Bottom of the lowest band, from local energies, in a rectangular lattice with plane group pm

A particle in the infinite continuum has H = −∇² + V, where

V = 2 C₁ − 2 C₂ − 2.5 C₃
C₁ = sin y
C₂ = cos x cos y
C₃ = cos x sin y

The coordinates are the phases bᵢ·r of the cell's reciprocal basis, so ∇² = ∂x² + 2∂y², with energies in units of ħ²b₁²/2m. Reciprocal vectors G = (h, j) have integer entries, and |G|² = h² + 2j². Bound the least energy E₀, which is measured from V's mean.

Bounds are rounded outwards (lower ones down, upper ones up). Percentages come from the printed numbers.

Term by term V ≥ −(2×1 + 2×1 + 2.5×1) = −6.5, and subdividing the cell proves V ≥ v = −4.93. To improve on E₀ ≥ −4.93, write H = (∇ + ∇S)†·(∇ + ∇S) + ε, with S real and periodic. Here ε = V + ∇²S − |∇S|² is the local energy of exp(−S). The first term is nonnegative and annihilates exp(−S), so min ε ≤ E₀ ≤ max ε (Barta).

Build S from C₁, C₂ and C₃. Each symmetrized wave C below has −∇²C = tC, so its coefficient in ∇Cᵢ·∇Cⱼ is that in CᵢCⱼ times (tᵢ + tⱼ − t)/2.

wave | t | size at most
C₁ | 2 | 1
C₂ | 3 | 1
C₃ | 3 | 1
C₄ = cos x | 1 | 1
C₅ = cos 2x | 4 | 1
C₆ = cos 2y | 8 | 1
C₇ = sin 2y | 8 | 1
C₈ = cos x cos 2y | 9 | 1
C₉ = cos x sin 2y | 9 | 1
C₁₀ = cos 2x cos 2y | 12 | 1
C₁₁ = cos 2x sin 2y | 12 | 1

C₁² = 1/2 − (1/2) C₆, so |∇C₁|² = 1 + C₆
C₁C₂ = (1/2) C₉, so ∇C₁·∇C₂ = −C₉
C₁C₃ = (1/2) C₄ − (1/2) C₈, so ∇C₁·∇C₃ = C₄ + C₈
C₂² = 1/4 + (1/4) C₅ + (1/4) C₆ + (1/4) C₁₀, so |∇C₂|² = 3/4 + (1/4) C₅ − (1/4) C₆ − (3/4) C₁₀
C₂C₃ = (1/4) C₇ + (1/4) C₁₁, so ∇C₂·∇C₃ = −(1/4) C₇ − (3/4) C₁₁
C₃² = 1/4 + (1/4) C₅ − (1/4) C₆ − (1/4) C₁₀, so |∇C₃|² = 3/4 + (1/4) C₅ + (1/4) C₆ + (3/4) C₁₀

For S = s₁C₁ + s₂C₂ + s₃C₃, ε has mean −s₁² − 0.75 s₂² − 0.75 s₃², and its terms include C₁ times 2 − 2 s₁, C₂ times −2 − 3 s₂ and C₃ times −2.5 − 3 s₃.

The coefficients 1, −2/3 and −5/6 would make ∇²S cancel V. Tuned for a term-by-term estimate, S = −0.66 C₂ − 0.66 C₃ gives
ε = −0.6534 + 2 C₁ − 0.02 C₂ − 0.52 C₃ − 0.2178 C₅ + 0.2178 C₇ + 0.6534 C₁₁.
The waves add up to at most 3.629 in size, so E₀ ≥ −4.29.

Tuned for the true minimum, S = 0.13 C₁ − 0.36 C₂ − 0.7 C₃ gives
ε = −0.4816 + 1.74 C₁ − 0.92 C₂ − 0.4 C₃ + 0.182 C₄ − 0.1549 C₅ − 0.107 C₆ + 0.126 C₇ + 0.182 C₈ − 0.0936 C₉ − 0.2703 C₁₀ + 0.378 C₁₁.
At (π, 3π/2), ε ≈ −2.40, and subdivision proves −2.48 ≤ ε ≤ 2.4 everywhere.

Since min ε is concave in S, it can be maximized numerically, and then proved by subdivision. The listed waves join S in order of their terms' sizes in the last ε above. The shortfall is measured from the upper end of −1.8490 ≤ E₀ ≤ −1.8489, which Ritz's method and a Schur complement give in 475 fully symmetric functions (the ground state is positive, so it has that symmetry).

waves in S | rounded coefficients of C₁, C₂, C₃ | E₀ ≥ | relative shortfall | time
C₁, C₂ and C₃ | 0.13, −0.36, −0.70 | −2.467 | 33% | 40 ms
+ C₁₀, C₁₁ | 0.31, −0.45, −0.77 | −2.289 | 24% | 40 ms
+ C₄, C₅, C₈ | 0.54, −0.43, −0.53 | −2.039 | 10% | 0.1 s
+ C₆, C₇, C₉ | 0.64, −0.44, −0.47 | −2.002 | 8.3% | 0.1 s
+ 11 more from the previous row's ε | 0.74, −0.61, −0.59 | −1.899 | 2.7% | 0.2 s
+ 22 more from the previous row's ε | 0.78, −0.65, −0.63 | −1.874 | 1.4% | 0.8 s

Add one wave to C₁, C₂ and C₃ and optimize again, for six of the eight others. C₄ with a rounded coefficient of 0.41 gives E₀ ≥ −2.270 (removing 32% of the shortfall), C₅ with −0.072 gives −2.362 (17%), C₇ with 0.018 gives −2.433 (5.5%), C₈ with 0.027 gives −2.420 (7.6%), C₁₀ with −0.015 gives −2.445 (3.6%) and C₁₁ with 0.025 gives −2.395 (12%).

Second-order perturbation theory gives −2²×(1/2)/2 − 2²×(1/4)/3 − 2.5²×(1/4)/3 ≈ −1.854167, which is provably too low, by about 0.28% of |E₀|.